Weighted Anderson clusters for a spin-½ Heisenberg strip with three sites, one triangle and one pentagon per cell

Each cell n ∈ ℤ has spins aₙ, bₙ and cₙ of length ½ (ħ = 1), and

H = Σₙ [aₙ·bₙ + aₙ·aₙ₊₁ + aₙ·bₙ₊₁ + bₙ·cₙ + cₙ·aₙ₊₂].

Bound the ground-state energy per cell, e, by sharing each coupling among its copies in a finite cluster, equally and then optimally.

Gaps come from the printed, rounded bounds.

If the translates of K add up to H, then e is at least K's lowest level. All bounds are verified and rounded outwards. On the consecutive sites c₁, a₂, b₂, c₂, a₃, b₃ (written c₁…b₃), equal shares give

K = (1/2) (a₂·b₂ + a₃·b₃) + a₂·a₃ + a₂·b₃ + b₂·c₂ + c₁·a₃.

The sectors of K begin at −2.313 for total spin 0 (5 multiplets), −1.705 for 1 (9), −0.649 for 2 (5) and 1.25 for 3 (1). The lowest is a root of 256λ⁴ + 768λ³ + 288λ² − 304λ − 67. So e ≥ −2.313.

The lowest multiplet has ⟨a₂·b₂⟩ = −0.11 and ⟨a₃·b₃⟩ = 0.12. To first order, moving part of a positive coupling to a copy with a higher mean raises the level. Optimizing and rounding gives

K = a₃·b₃ + a₂·a₃ + a₂·b₃ + b₂·c₂ + c₁·a₃.

The sectors of K begin at −2.25 for total spin 0, −1.75 for 1, −0.75 for 2 and 1.25 for 3. So e ≥ −2.25.

Matrix-product states of bond dimension χ give e ≤ −1.149 (χ = 2), −1.326 (χ = 4), −1.379 (χ = 8), −1.405 (χ = 16), −1.421 (χ = 32) and −1.425 (χ = 48). For 12 of the 23 clusters tried, picked by their results, the table has the lower bound with equal shares, that level's total spin, and the bound with optimized shares. A gap is the distance to −1.425 as a fraction of |e| ≈ 1.425.

cluster | spins | states | equal shares | total spin | gap | optimized | gap | time
c₁…b₃ | 6 | 64 | −2.313 | 0 | 62% | −2.25 | 58% | 0.03 s
a₁…a₃ | 7 | 128 | −1.910 | ½ | 34% | −1.741 | 22% | 0.05 s
a₁…b₃ | 8 | 256 | −1.924 | 0 | 35% | −1.681 | 18% | 0.08 s
c₁…b₄ | 9 | 512 | −1.733 | ½ | 22% | −1.613 | 13% | 0.1 s
a₁…a₄ | 10 | 1024 | −1.762 | 0 | 24% | −1.646 | 16% | 0.2 s
b₁…b₄ | 10 | 1024 | −1.753 | 0 | 23% | −1.584 | 11% | 0.2 s
c₁…c₄ | 10 | 1024 | −1.773 | 0 | 24% | −1.600 | 12% | 0.2 s
b₁…c₄ | 11 | 2048 | −1.708 | ½ | 20% | −1.557 | 9.3% | 0.3 s
a₁…c₄ | 12 | 4096 | −1.703 | 0 | 20% | −1.542 | 8.2% | 0.5 s
c₁…c₅ | 13 | 8192 | −1.655 | ½ | 16% | −1.528 | 7.2% | 1 s
b₁…c₅ | 14 | 16384 | −1.631 | 0 | 14% | −1.518 | 6.5% | 3 s
a₁…b₅ | 14 | 16384 | −1.634 | 0 | 15% | −1.508 | 5.8% | 3 s

So −1.508 ≤ e ≤ −1.425. The lower bound comes from the row a₁…b₅, by a separate certificate that is not printed. Optimized, c₁…b₄ already beats the −1.631 of 14 spins with equal shares.

On a₁…b₅, the rounded shares below, listed from left to right, prove e ≥ −1.510. This cluster's −1.508 in the table above uses the shares before rounding. At the optimum, some state of the lowest level gives all copies of a term one mean. The means are uncertified.

term | copies' means at equal shares | new shares | common mean at the optimum | trial state
aₙ·bₙ | −0.57, −0.16, −0.12, −0.11, −0.11 | 0.02, 0.21, 0.31, 0.37, 0.09 | −0.181 | −0.259
aₙ·aₙ₊₁ | −0.24, 0.04, −0.08, 0.001 | 0.09, 0.23, 0.47, 0.21 | −0.073 | −0.036
aₙ·bₙ₊₁ | −0.15, −0.57, −0.19, −0.53 | 0.21, 0.18, 0.38, 0.23 | −0.329 | −0.248
bₙ·cₙ | −0.27, −0.52, −0.25, −0.68 | 0.21, 0.45, 0.22, 0.12 | −0.467 | −0.436
cₙ·aₙ₊₂ | −0.62, −0.40, −0.67 | 0.38, 0.49, 0.13 | −0.457 | −0.446

Periodic rings have the uncertified energies per cell −1.2804 for 3 cells (above [−1.508, −1.425]), −1.4885 for 4 (inside) and −1.4355 for 5 (inside).

With coupling J on cₙ·aₙ₊₂, the cluster c₁…b₃ has these rounded best shares. The upper bounds use χ ≤ 16.

J | equal-share bound | shares of aₙ·bₙ | e ≥ | e ≤
0.25 | −1.793 | 0, 1 | −1.6875 | −1.277
0.5 | −1.959 | 0, 1 | −1.875 | −1.294
1.5 | −2.678 | 0, 1 | −2.625 | −1.647
2 | −3.048 | 0, 1 | −3 | −1.928